Completing the square for H₆⁵⁺ as a piece of the square lattice

Nuclei 1–6, each of charge 1, are fixed in the xy plane at (0,0), (0,1), (1,0), (1,1), (2,0) and (2,1), in units of 1.2. An electron in ℝ³, at distances r₁, …, r₆ from them, has H = −½Δ − 1/r₁ − … − 1/r₆ in atomic units. We bound its ground energy E from below by an inequality that holds point by point.

Bounds are rounded outwards (lower ones down, upper ones up). Gaps, and the percentages of them closed, come from the printed numbers.

For any real vector field F, ‖∇ψ + Fψ‖² ≥ 0 shows that E is at least the infimum of W = V + ½div F − ½|F|², V being H's potential. With unit vectors uᵢ pointing away from the nuclei, div uᵢ = 2/rᵢ. So F = u₁ + u₂ + u₃ + u₄ + u₅ + u₆ cancels V exactly, but reaches |F| = 6 far away and proves only E ≥ −18.

The point group D₂h makes the sites within {1,2,5,6} and {3,4} equivalent. The distances are
site | to 1 | to 2 | to 3 | to 4 | to 5 | to 6
1 | 0 | 1.2 | 1.2 | 1.70 | 2.4 | 2.68
3 | 1.2 | 1.70 | 0 | 1.2 | 1.2 | 1.70

Keep those cusps but let F = Σ fᵢuᵢ weaken with tᵢ = rᵢ/(rᵢ + 1.5). Then V + ½div F = Σ [(fᵢ − Zᵢ)/rᵢ + ½uᵢ·∇fᵢ], Zᵢ being the charges. Tuning the coefficients, and then searching among round ones nearby, gives
f₁ = 1 − 2.5t₁ − 5t₁² + 1.5t₁t₂ + 1.5t₁t₃ + 0.5t₁t₄ + t₁t₅ − t₁t₆,
f₃ = 1 − 1.5t₃ − 0.5t₃² + 3t₃(t₁+t₅) + 0.5t₃(t₂+t₆) + 1.5t₃t₄,
and the others by symmetry. Far away every t is 1, so Σ fᵢ = 4×(−3) + 2×7.5 = 3 and W = −4.5. At some nearer points, in floating point, with W from the two rounded columns before it:
point | all tᵢ | all fᵢ | V + ½div F | ½F² | W
centroid | 0.47 0.47 0.29 0.29 0.47 0.47 | −0.69 −0.69 1.60 1.60 −0.69 −0.69 | −4.250 | 0.000 | −4.250
midway 1–2 | 0.29 0.29 0.47 0.47 0.62 0.62 | 0.27 0.27 2.02 2.02 −1.32 −1.32 | −3.757 | 0.535 | −4.292
midway 1–3 | 0.29 0.47 0.29 0.47 0.55 0.59 | 0.26 −0.67 1.60 2.08 −1.11 −1.12 | −3.841 | 0.346 | −4.187
midway 1–4 | 0.36 0.36 0.36 0.36 0.56 0.56 | −0.10 −0.10 1.75 1.75 −1.08 −1.08 | −4.214 | 0.157 | −4.371
1.5 beyond 1, seen from the centroid | 0.50 0.61 0.64 0.68 0.72 0.74 | −0.41 −1.07 3.24 3.54 −1.72 −1.70 | −1.595 | 1.921 | −3.516
At a nucleus W stays finite, but can depend on the direction of approach: −3.96 ± 0.37 at 1 and −4.21 ± 0.11 at 3. The lowest value that a search finds is −4.518, at the distances 1.0, 1.0, 0.98, 0.98, 1.9, 1.9 from the nuclei. Points prove nothing between them, so interval arithmetic covers space, up to symmetry, with about 100000 boxes, and proves W ≥ −4.52 in all of them and beyond. Hence E ≥ −4.52.

W is concave in the coefficients, so tuning them is a convex problem. The proved floors below come from unrounded coefficients, tuned with a penalty on their size and a margin far away to spare boxes; the last column is the optimum without those, on sample points and uncertified. If ten million boxes give no proof, the penalty is raised, and the table counts only the last try. Gaps are measured from the top of −4.2862 ≤ E ≤ −4.2847, which 17 Sturmian shells give in 2.7 s.
terms in fᵢ | coefficients | E ≥ | gap/(−E) | boxes | time | optimum
tᵢ | 2 | −6.04 | 41% | 2000 | 0.3 s | −6.02
up to tᵢ² | 4 | −5.54 | 29% | 20000 | 0.2 s | −5.50
up to tᵢ⁴ | 8 | −4.81 | 12% | 60000 | 0.3 s | −4.77
up to tᵢ², tᵢtⱼ | 12 | −4.39 | 2.5% | 800000 | 3.2 s | −4.38
up to tᵢ³, tᵢtⱼ | 14 | −4.319 | 0.80% | 3000000 | 13 s | −4.317
up to tᵢ⁴, tᵢtⱼ, tᵢ²tⱼ, tᵢtⱼ² | 32 | −4.301 | 0.38% | 9000000 | 34 s | −4.292

From the optimum −5.50, two more powers of tᵢ close 60% of the gap, and the products tᵢtⱼ instead close 92%. Leaving out one product and its symmetric partners lowers the optimum −4.38 to −4.42 for t₁t₃ (1.2 apart) and −4.40 for t₁t₄ (1.70 apart), but widens the fourth row's optimal gap by under a fifth for t₁t₂ (1.2 apart), t₁t₅ (2.4 apart), t₁t₆ (2.68 apart) or t₃t₄ (1.2 apart).